Weighted clusters for the spin-1/2 Heisenberg model on the stacked breathing kagome lattice, J = (1, 0.6, 0.3)

Spins 1/2 sit on the infinite stacked breathing kagome lattice (identical layers directly above each other). Its 3D cell has three sites (A1 to A3), and A2(1,−1,0) is A2 shifted by (1,−1,0) cells. Each cell's nine bonds form three symmetry classes:
class 1, J₁ = 1: A1–A2, A1–A3, A2–A3 (in a layer, making triangles)
class 2, J₂ = 0.6: A1–A2(1,−1,0), A1–A3(0,−1,0), A2–A3(−1,0,0) (in a layer, making triangles)
class 3, J₃ = 0.3: A1–A1(0,0,1), A2–A2(0,0,1), A3–A3(0,0,1) (between layers, making chains)
H = Σ J Sᵢ·Sⱼ counts each bond once, with ħ = 1. Bound the ground-state energy per site, e.

Bounds are rounded outwards (lower ones down, upper ones up). Gaps and percentages come from the printed numbers.

Let c₁, c₂, c₃ be the means of ⟨S·S⟩ over each class. Then e = c₁ + 0.6 c₂ + 0.3 c₃. Adding angular momenta shows 2c₃ ≥ −1 on a two-arm star (A1, A1(0,0,1), A1(0,0,−1)), 3c₂ ≥ −3/4 on a triangle (A1, A3(0,−1,0), A2(1,−1,0)) and 3c₁ ≥ −3/4 on a triangle (A1, A2, A3). Multiplying by 0.15, 0.2 and 1/3 and summing gives e ≥ −0.5500.

Any state bounds e from above. These repeat a unit along the given cell vectors, perhaps with commuting or disjoint gates on top, so that interval arithmetic can evaluate them on the infinite lattice.
optimized unit | repeated by | e ≤
six unentangled spins | (1,0,0) (0,1,0) (0,0,2) | −0.275 + 10⁻⁶
six spins with 18 commuting gates exp(−iθSᶻSᶻ), one a bond, in local axes | (1,0,0) (0,1,0) (0,0,2) | −0.3683
one 12-site cluster | (1,0,0) (1,−2,0) (0,0,2) | −0.3579
one 12-site cluster joined by four 3-site gates | (1,0,0) (1,−2,0) (0,0,2) | −0.3748

For Anderson's cluster bound, spread one cell's total couplings, 3 for c₁, 1.8 for c₂ and 0.9 for c₃, over the matching terms in a cluster, to make an operator W. Averaged over its symmetry copies, ⟨W⟩ = 3e in the ground state, so e ≥ λ/3 for its lowest eigenvalue λ. The weights can be tuned, and other terms added with weights that cancel over equivalent places, since neither changes that average. These are five of 38 clusters tried with tuned weights, each the best trade-off of bound and simplicity in its size range, except IV, picked as a weaker contrast:
I, A1 with its six neighbours and one further site: A1, A2, A3, A2(1,−1,0), A3(0,−1,0), A1(0,0,1), A1(0,0,−1), A2(0,−1,0)
II, a class-1 bond with eight of its nine neighbours: A1, A2, A3, A3(0,−1,0), A2(1,−1,0), A3(−1,0,0), A1(0,0,1), A1(0,0,−1), A2(0,0,1), A2(0,0,−1)
III, a class-1 triangle with ten of its twelve neighbours: A1, A2, A3, A2(0,0,1), A2(0,0,−1), A1(0,0,1), A1(0,0,−1), A3(0,0,1), A3(0,0,−1), A1(0,1,0), A3(0,−1,0), A2(1,0,0), A2(1,−1,0)
IV, a class-1 bond with its nine neighbours and two further sites: A1, A2, A3, A3(−1,0,0), A3(0,−1,0), A1(−1,1,0), A2(1,−1,0), A3(1,−1,0), A3(−1,1,0), A1(0,0,1), A1(0,0,−1), A2(0,0,1), A2(0,0,−1)
V, a class-1 triangle with its twelve neighbours: A1, A2, A3, A1(0,0,1), A1(0,0,−1), A2(0,0,1), A2(0,0,−1), A3(0,0,1), A3(0,0,−1), A1(0,1,0), A2(1,0,0), A3(−1,0,0), A3(0,−1,0), A1(−1,1,0), A2(1,−1,0)

The table has certified lower bounds on e, with the number of free weights in brackets. The gap is from a row's best bound to the best trial state's energy, relative to that energy's magnitude, 0.3748.
cluster | sites | bonds by class | equal weights | tuned weights | added pair terms | added four-site terms | gap | seconds
I | 8 | 4+3+2 | −0.6025 | −0.4526 (5) | −0.4526 (11) | −0.4481 (45) | 20% | 0.3
II | 10 | 5+4+4 | −0.6879 | −0.4513 (7) | −0.4458 (18) | −0.4410 (141) | 18% | 3
III | 13 | 9+6+6 | −0.4925 | −0.4385 (6) | −0.4363 (15) | not run | 16% | 1
IV | 13 | 7+6+4 | −0.6701 | −0.4417 (5) | −0.4397 (13) | not run | 17% | 2
V | 15 | 9+9+6 | −0.4925 | −0.4346 (2) | none free | not run | 16% | 6
On V, tuned weights close 49% of the gap from −0.4925 and added pair terms none.

Number the sites of V from 1 to 15. Each row's terms share its weight evenly.
for | terms | equal weight | mean in a ground state of that W | tuned weight
c₁ | 1–2, 1–3, 2–3 | 1 | −0.226 | 2.531
c₁ | 4–6, 4–8, 5–7, 5–9, 6–8, 7–9 | 2 | −0.240 | 0.469
c₂ | 1–13, 1–15, 2–12, 2–14, 3–10, 3–11 | 1.2 | 0.000 | 1.427
c₂ | 10–11, 12–14, 13–15 | 0.6 | −0.750 | 0.373
c₃ | 1–4, 1–5, 2–6, 2–7, 3–8, 3–9 | 0.9 | −0.357 | 0.9
Equal weights let c₂ be −0.750 on 10–11 but 0.000 on the equivalent 1–13. Tuning gives these two terms the weights 0.12 and 0.24, and both means become −0.200 in a mixture of the tuned W's lowest states. For total Sᶻ = 1/2, 3/2, 5/2, 7/2, 9/2, W's lowest levels are −1.3036, −1.2986, −1.2695, −1.1466, −1.0272, and no other sector goes below the least of them. With these rounded weights, interval Cholesky factorization proves W ≥ −1.3037, so e ≥ −0.4346.

So −0.4346 ≤ e ≤ −0.3748, which is 0.0998 to 0.1596 below the unentangled state's −0.275. Diagonalizing 18 sites with periods (1,0,2) (1,−1,−2) (0,1,−2) gives an uncertified −0.4161.
uncertified mean | optimum of cluster V | best trial state | difference × coefficient in e
c₁ | −0.2255 | −0.2137 | 0.0118
c₂ | −0.2001 | −0.1596 | 0.0243
c₃ | −0.2968 | −0.2176 | 0.0238
The last column adds up to 0.0599, which differs from cluster V's gap of 0.0598 owing to rounding.

Retuning cluster III, without added terms, at other values of J₂ gives these bounds, beside its uncertified means:
J₂ | e ≥ | c₁ | c₂ | c₃
0 | −0.3404 | −0.24 | −0.03 | −0.34
0.2 | −0.3637 | −0.23 | −0.15 | −0.33
0.4 | −0.3982 | −0.23 | −0.19 | −0.31
0.8 | −0.4819 | −0.23 | −0.22 | −0.25
1 | −0.5268 | −0.23 | −0.23 | −0.24
1.4 | −0.6190 | −0.23 | −0.23 | −0.22
Used as a trial state at another J₂, the original ground state has energy e + (c₂)(J₂ − 0.6), which can't be below that row's bound. Since e ≤ −0.3748, J₂ = 1.4 gives c₂ ≥ (−0.6190 + 0.3748)/0.8 ≥ −0.306 and J₂ = 0 gives c₂ ≤ (−0.3404 + 0.3748)/(−0.6) ≤ −0.057.